Bounds from closed walks for the Falicov–Kimball model on a chain with four-rings, hexagons and six sites per cell at n = 1

Spin-½ electrons move on an infinite one-dimensional lattice with sites A, B, C, D, E and F in each cell. Each cell's bonds, with the far end's cell offset in brackets, are of three types:
  α: B–F, C–E, with t↑ = 1
  β: E–F(1), F–E(1), with t↑ = 1
  γ: A–E, A–F, D–E, D–F, with t↑ = 1.5
Coordination numbers are 2 for A and D, 1 for B and C, and 5 for E and F.

  H = −Σ_bonds t↑ T↑_ij + Σ_sites U d_i,

with T↑_ij = c†_i↑ c_j↑ + h.c., n_i = n_i↑ + n_i↓ and d_i = n_i↑ n_i↓. Here U = 4. There is n = 1 electron per site, with any magnetization, and e is the ground-state energy per site. What do closed walks prove about e and ⟨d⟩?

Bounds are rounded outwards (lower ones down, upper ones up). Gaps come from the printed bounds.

The Langer–Mattis bound. The lattice is bipartite, so averaging over particle–hole conjugation makes every ⟨n_iσ⟩ = ½. Then b_iσ = (2n_i,−σ − 1)c_iσ has {b, b†} = 1 and ⟨{c, b†}⟩ = 0, so c and b obey Pauli's principle as two orbitals would. Since d = (c†b + b†c)/4 + n_σ/2, H is quadratic in them apart from U/4 per site, and a level ε of the spin-up hopping matrix gives the block [[ε, 1], [1, 0]] for spin up, which takes all of U. Filling the negative levels gives
  e ≥ 1 − avg √(0.25ε² + 1),
where avg is the mean over that matrix's spectrum. Freezing the down spins on either sublattice, with equal probability, puts the up spins in a staggered potential ±2, so
  e ≤ 1 − avg √(0.25ε² + 1). The two expressions agree, so this is the exact energy.

At wave number k the levels solve ε⁶ − (13 + 2 cos 2k)ε⁴ + (18 cos k)ε³ + 10ε² = 0. Let w count the walks of j steps to each site, weighted by the product of their t. Then Σw², averaged over the start, is M_2j = avg ε^2j.
  From A (and likewise D), by j:
    1: 1.5 on E, F. Σw² = 4.5.
    2: 4.5 on A, D; 1.5 on E(−1), F(−1), B, C, E(1), F(1). Σw² = 54.
    3: 18 on E, F; 4.5 on A(−1), D(−1), A(1), D(1); 1.5 on E(−2), F(−2), B(−1), C(−1), B(1), C(1), E(2), F(2). Σw² = 747.
    4: 54 on A, D; 34.5 on E(−1), F(−1), E(1), F(1); 18 on B, C; 4.5 on A(−2), D(−2), A(2), D(2); 1.5 on E(−3), F(−3), B(−2), C(−2), B(2), C(2), E(3), F(3). Σw² = 11340.
    5: 249 on E, F; 103.5 on 4 sites; 51 on 4 sites; 34.5 on 4 sites; 4.5 on 4 sites; 1.5 on 8 sites. Σw² = 182115.
  From B (and likewise C), by j:
    1: 1 on F. Σw² = 1.
    2: 1.5 on A, D; 1 on E(−1), B, E(1). Σw² = 7.5.
    3: 7.5 on F; 4.5 on E; 1.5 on A(−1), D(−1), A(1), D(1); 1 on F(−2), C(−1), C(1), F(2). Σw² = 89.5.
    4: 18 on A, D; 14 on E(−1), E(1); 9 on F(−1), F(1); 7.5 on B; 4.5 on C; 1.5 on A(−2), D(−2), A(2), D(2); 1 on E(−3), B(−2), B(2), E(3). Σw² = 1291.5.
    5: 89.5 on F; 76.5 on E; 34.5 on A(−1), D(−1), A(1), D(1); 20.5 on F(−2), F(2); 14 on C(−1), C(1); 13.5 on E(−2), E(2); 9 on B(−1), B(1); 1.5 on A(−3), D(−3), A(3), D(3); 1 on F(−4), C(−3), C(3), F(4). Σw² = 20395.5.
  From E (and likewise F), by j:
    1: 1.5 on A, D; 1 on F(−1), C, F(1). Σw² = 7.5.
    2: 7.5 on E; 4.5 on F; 1.5 on A(−1), D(−1), A(1), D(1); 1 on E(−2), B(−1), B(1), E(2). Σw² = 89.5.
    3: 18 on A, D; 14 on F(−1), F(1); 9 on E(−1), E(1); 7.5 on C; 4.5 on B; 1.5 on A(−2), D(−2), A(2), D(2); 1 on F(−3), C(−2), C(2), F(3). Σw² = 1291.5.
    4: 89.5 on E; 76.5 on F; 34.5 on A(−1), D(−1), A(1), D(1); 20.5 on E(−2), E(2); 14 on B(−1), B(1); 13.5 on F(−2), F(2); 9 on C(−1), C(1); 1.5 on A(−3), D(−3), A(3), D(3); 1 on E(−4), B(−3), B(3), E(4). Σw² = 20395.5.
Carried on to j = 6, this gives M_2 = (2 × 4.5 + 2 × 1 + 2 × 7.5)/6 = 13/3, M_4 = (2 × 54 + 2 × 7.5 + 2 × 89.5)/6 = 151/3, M_6 = (2 × 747 + 2 × 89.5 + 2 × 1291.5)/6 = 2128/3, M_8 = (2 × 11340 + 2 × 1291.5 + 2 × 20395.5)/6 = 11009, M_10 = 179876 and M_12 = 9079918/3.

In x = ε², the square root has negative even derivatives and positive odd ones. So Gauss's quadrature overestimates its mean, and Radau's, with an extra node at x = 0, underestimates it.
  One Gauss node, at M_2: e ≥ 1 − √(0.25 × 13/3 + 1) ≥ −0.4434.
  One Radau node, at M_4/M_2 = 151/13 with weight M_2²/M_4 = 169/453: 1 − (284/453) × 1 − (169/453)√(0.25 × 151/13 + 1) gives e ≤ −0.3640.
More nodes are zeros of the orthogonal polynomials P_(j+1) = εP_j − a_j P_(j−1), with a_j = 13/3, 284/39, 14589/3692, ≈6.6463, ≈2.6991, ≈6.1184. Numbers marked ≈ are rounded from exact fractions, which the later steps use. An equation with ≈ has rounded coefficients, and the nodes solve the exact one. Each sum is of weight × square root, and its bound is certified from unrounded values.
  Gauss, to M_6: 284x² − 4421x + 4863 = 0 at 1.19112 and 14.37578; 0.76168 × 1.13920 + 0.23832 × 2.14335 ≈ 1.37851, so e ≥ −0.3786.
  Radau, to M_8: 4863x² − 108023x + 458693 = 0 at 5.71830 and 16.49494; 0.51312 × 1.00000 + 0.34312 × 1.55871 + 0.14376 × 2.26357 ≈ 1.37336, so e ≤ −0.3733.
  Gauss, to M_10: x³ − 24.912x² + 136.34x − 46.218 ≈ 0 at 0.36267, 7.45454 and 17.09515; 0.60159 × 1.04435 + 0.27962 × 1.69223 + 0.11879 × 2.29647 ≈ 1.37425, so e ≥ −0.3743.
  Radau, to M_12: x³ − 31.031x² + 272.25x − 623.32 ≈ 0 at 3.58555, 9.91911 and 17.52611; 0.47507 × 1.00000 + 0.25663 × 1.37709 + 0.16945 × 1.86542 + 0.09885 × 2.31981 ≈ 1.37388, so e ≤ −0.3738.
Walks of 16 steps give −0.37399 ≤ e ≤ −0.37394, and of 24 or 32 steps give −0.37396 ≤ e ≤ −0.37395, in <0.1 s.

Anderson's bound instead spreads one cell of H − μN over equivalent terms of an operator h on the sites A0 B0 D0 E0 F0 E1, numbered from 1, and takes its lowest level over all particle numbers. Sites are named by position, so B1 is site B of cell 1. The best weights, at μ = 2, round to
  h = −2 T↑_25 − 2 T↑_56 − 1.44(T↑_14 + T↑_34)/2 − 4.56(T↑_15 + T↑_35)/2 + 8(d_1 + d_3)/2 + 8 d_2 + 8 d_5 − 4(n_1 + n_3)/2 − 4 n_2 − 4 n_5.
With 0, 1, 2, … electrons the lowest levels are about 0.00, −7.57, −11.15, −13.15, −14.31, −14.648, −14.648, −14.648, −14.31, −13.15, −11.15, −7.57, 0.00. The proved minimum gives e ≥ [−14.64752 + 2 × 6]/6 ≥ −0.44126.
Below, U varies, and the best bounds' gap is relative to |upper bound|.
U | Langer–Mattis | cluster | upper bound | gap
1 | −0.60502 | −0.69716 | −0.60452 | 0.083%
2 | −0.50639 | −0.59254 | −0.50637 | last digit
4 | −0.37396 | −0.44126 | −0.37395 | last digit
8 | −0.23553 | −0.27631 | −0.23552 | last digit
16 | −0.12987 | −0.15085 | −0.12986 | last digit
The cluster is better in no row.

Thus, at U = 4, −0.37396 ≤ e ≤ −0.37395. The lower bound comes from walks of 32 steps, by a separate certificate that is not shown. Since e is concave in U with slope ⟨d⟩, the chord to U = 8 gives ⟨d⟩ ≥ (−0.23553 + 0.37395)/4 ≥ 0.034, and that to U = 2 gives ⟨d⟩ ≤ (−0.37395 + 0.50639)/2 ≤ 0.067. Uncertified, the exact formula's slope is 0.051, and a mean-field state with about the energy of the upper bound has 0.051.